Seven impenetrable particles of unequal masses

Point particles of masses 6, 3, 1, 6, 1, 6 and 6 keep that order in a hard box of length 1. H = −Σ(1/mᵢ)∂ᵢ², and ψ vanishes at every contact, so this is a billiard in a 7-simplex. Bound its ground energy E, in units of π².

Bounds are rounded outwards (lower ones down, upper ones up). Percentages come from the printed bounds.

Equal masses m are free fermions with E = 140/m, and adding mass lowers E, so 70/3 ≤ E ≤ 140.

Let s₀, …, s₇ be the gaps. Their product φ is positive, and its local energy Hφ/φ, whose minimum is a lower bound (Barta), is 1/(3s₀s₁) + 2/(3s₁s₂) + 2/(s₂s₃) + 1/(3s₃s₄) + 2/(s₄s₅) + 1/(3s₅s₆) + 1/(3s₆s₇). Apply AM–GM with the weights (4, 3, 8, 1, 8, 2, 4)/30. The resulting monomial is least at s = (4, 7, 11, 9, 9, 10, 6, 4)/60, so π²E ≥ 8×30³/(4⁸·6⁷·7⁷·8¹⁶·9²¹·10¹⁰·11¹¹·12²·24⁸)^(1/30), or E ≥ 31.33.

Dropping the kinetic energy of every (k + 1)-th particle turns it into a wall that may stand anywhere. A block between walls costs e/length², and by Hölder the blocks together cost at least (Σ∛e)³. Unequal blocks are triangles and tetrahedra, certified by finite elements. Their e and all cube roots are rounded down.

k | frozen particles | blocks' masses and e | cost
1 | 1, 3, 5, 7 | (3) 1/3; (6) 1/6; (6) 1/6 | (0.693 + 0.550 + 0.550)³ ≥ 5.764
1 | 2, 4, 6 | (6) 1/6; (1) 1; (1) 1; (6) 1/6 | (0.550 + 1 + 1 + 0.550)³ ≥ 29.79
2 | 1, 4, 7 | (3, 1) 3.111; (1, 6) 2.475 | (1.459 + 1.352)³ ≥ 22.21
2 | 2, 5 | (6) 1/6; (1, 6) 2.475; (6, 6) 5/6 | (0.550 + 1.352 + 0.941)³ ≥ 22.97
2 | 3, 6 | (6, 3) 1.214; (6, 1) 2.475; (6) 1/6 | (1.066 + 1.352 + 0.550)³ ≥ 26.14
3 | 1, 5 | (3, 1, 6) 5.925; (6, 6) 5/6 | (1.809 + 0.941)³ ≥ 20.79
3 | 2, 6 | (6) 1/6; (1, 6, 1) 9.806; (6) 1/6 | (0.550 + 2.140 + 0.550)³ ≥ 34.01
3 | 3, 7 | (6, 3) 1.214; (6, 1, 6) 4.941 | (1.066 + 1.703)³ ≥ 21.23
3 | 4 | (6, 3, 1) 6.090; (1, 6, 6) 5.220 | (1.826 + 1.734)³ ≥ 45.11

Each particle moves in k of its k + 1 rows, so E ≥ 5.764 + 29.79 ≥ 35.55, E ≥ (22.21 + 22.97 + 26.14)/2 ≥ 35.66 and E ≥ (20.79 + 34.01 + 21.23 + 45.11)/3 ≥ 40.38. From above, try Πsᵃ, with a power a for each gap.

gap | adjacent Σ1/m | a | Σ(1/m)/(2a − 1) | mean s
s₀ | 1/6 | 1 | 1/6 | 3/31 = 0.097
s₁ | 1/6 + 1/3 = 1/2 | 5/4 | 1/3 | 3.5/31 = 0.113
s₂ | 1/3 + 1 = 4/3 | 7/4 | 8/15 | 4.5/31 = 0.145
s₃ | 1 + 1/6 = 7/6 | 7/4 | 7/15 | 4.5/31 = 0.145
s₄ | 1/6 + 1 = 7/6 | 7/4 | 7/15 | 4.5/31 = 0.145
s₅ | 1 + 1/6 = 7/6 | 7/4 | 7/15 | 4.5/31 = 0.145
s₆ | 1/6 + 1/6 = 1/3 | 5/4 | 2/9 | 3.5/31 = 0.113
s₇ | 1/6 | 1 | 1/6 | 3/31 = 0.097

With Σ(2a + 1) = 31 and the fourth column's sum, Dirichlet's integral gives π²E ≤ 30×29×(127/45)/4. A polynomial factor improves on it:

degree | terms | E ≤ | excess over 45.11 | time
0 | 1 | 62.20 | 38% | 8 ms
1 | 8 | 60.07 | 33% | 6 ms
2 | 36 | 55.55 | 23% | 9 ms
3 | 120 | 53.75 | 19% | 30 ms

So 45.11 ≤ E ≤ 53.75, where the lower bound is the cost of freezing particle 4, since each row is a bound by itself. The last trial state has the mean gaps (0.084, 0.116, 0.159, 0.153, 0.151, 0.151, 0.102, 0.084).